Temple and Schur bounds for Fe₄ as a square with coupled diagonals

All 4 sites are Fe³⁺ (s = 5/2). H = Σ J Sᵢ·Sⱼ over 6 bonds (model values, cm⁻¹):
J = 55 on 1–4
J = 50 on 2–3
J = 40 on 1–2, 3–4
J = 10 on 1–3, 2–4
Bound E(S), the lowest energy of total spin S, and find the ground state's spin.

Bounds are rounded outwards (lower ones down, upper ones up), and the squared elements w and the terms of Schur's sum are rounded up. Errors and differences come from the printed numbers.

With S(…) summing spins, H is H₀ = 10 S₁·S₃ + 10 S₂·S₄ + 40 S(1,3)·S(2,4) plus V = 15 S₁·S₄ + 10 S₂·S₃. If S(1,3) and S(2,4) have spins a and b, H₀ has Kambe's levels ε = −15 a(a+1) − 15 b(b+1) + 20 S(S+1) − 175. Piece by piece,
  15 S₁·S₄ ≥ −15×(5/2)×(5/2 + 1) = −131.25
  10 S₂·S₃ ≥ −10×(5/2)×(5/2 + 1) = −87.5
So V ≥ −131.25 − 87.5 = −218.75.

By Weyl, a sector's nth level is at least its nth ε − 218.75; ρ is this bound for n = 2. Its first Kambe state has ⟨H⟩ = η ≥ E, where each bond of V adds J × projection factors × the dot product of the groups it joins. V's squared elements w to other states follow from 6j symbols, and only nonzero ones are listed. Temple gives E ≥ η − Σw/(ρ − η) if η < ρ. The Schur complement gives E ≥ L if L < ρ and Σ w/(ε − 218.75 − L) ≤ η − L.

S = 0, 6 multiplets: (a, b) = (5, 5) at ε = −1075, (4, 4) at −775, (3, 3) at −535, (2, 2) at −355, …
  η = −1075 + 15×(1/2)×(1/2)×(−30) + 10×(1/2)×(1/2)×(−30) = −1262.5, and ρ = −993.75.
  To (4, 4) at −775: w = (15 + 10)²×275/144 < 1194
  Temple: E ≥ −1262.5 − 1194/268.75 ≥ −1266.95.
  Schur: L = −1266.88 works, as 1194/273.13 ≤ 4.372 ≤ 4.38.

S = 1, 15 multiplets: (a, b) = (5, 5) at ε = −1035, (4, 5) at −885, (5, 4) at −885, (4, 4) at −735, …
  η = −1035 + 15×(1/2)×(1/2)×(−29) + 10×(1/2)×(1/2)×(−29) = −1216.25, and ρ = −1103.75.
  To (4, 5) at −885: w = (15 − 10)²×3/8 = 9.375
  To (5, 4) at −885: w = (15 − 10)²×3/8 = 9.375
  To (4, 4) at −735: w = (15 + 10)²×11/6 < 1146
  Temple: E ≥ −1216.25 − 1164.75/112.5 ≥ −1226.61.
  Schur: L = −1220.71 works, as 9.375/116.96 + 9.375/116.96 + 1146/266.96 ≤ 0.081 + 0.081 + 4.293 = 4.455 ≤ 4.46.

Diagonalization certifies −1265.8184 ≤ E(0) ≤ −1265.8183. Errors from that upper end, relative to η − E ≈ −1262.5 + 1265.8183 = 3.3183, with Schur and Ritz keeping the lowest Kambe states exactly:
  Weyl: ≥ −1293.75 (842%)
  Temple: ≥ −1266.95 (34%)
  1 state: ≥ −1266.88 (32%), ≤ −1262.5 (100%)
  2 states: ≥ −1265.834 (0.47%), ≤ −1265.763 (1.7%)
  3 states: ≥ −1265.8186 (<0.01%), ≤ −1265.8176 (0.021%)
Second-order perturbation theory, −1262.5 − 1194/300 ≈ −1266.48, is too low by 20% of η − E.

For other spins Weyl gives E(2) ≥ −1173.75 from (5, 5), E(3) ≥ −1053.75 from (5, 5), E(4) ≥ −893.75 from (5, 5), and no less for the rest. So S = 0 is lowest, by between −1220.71 + 1265.8183 = 45.1083 and −1216.25 + 1265.8184 = 49.5684 cm⁻¹.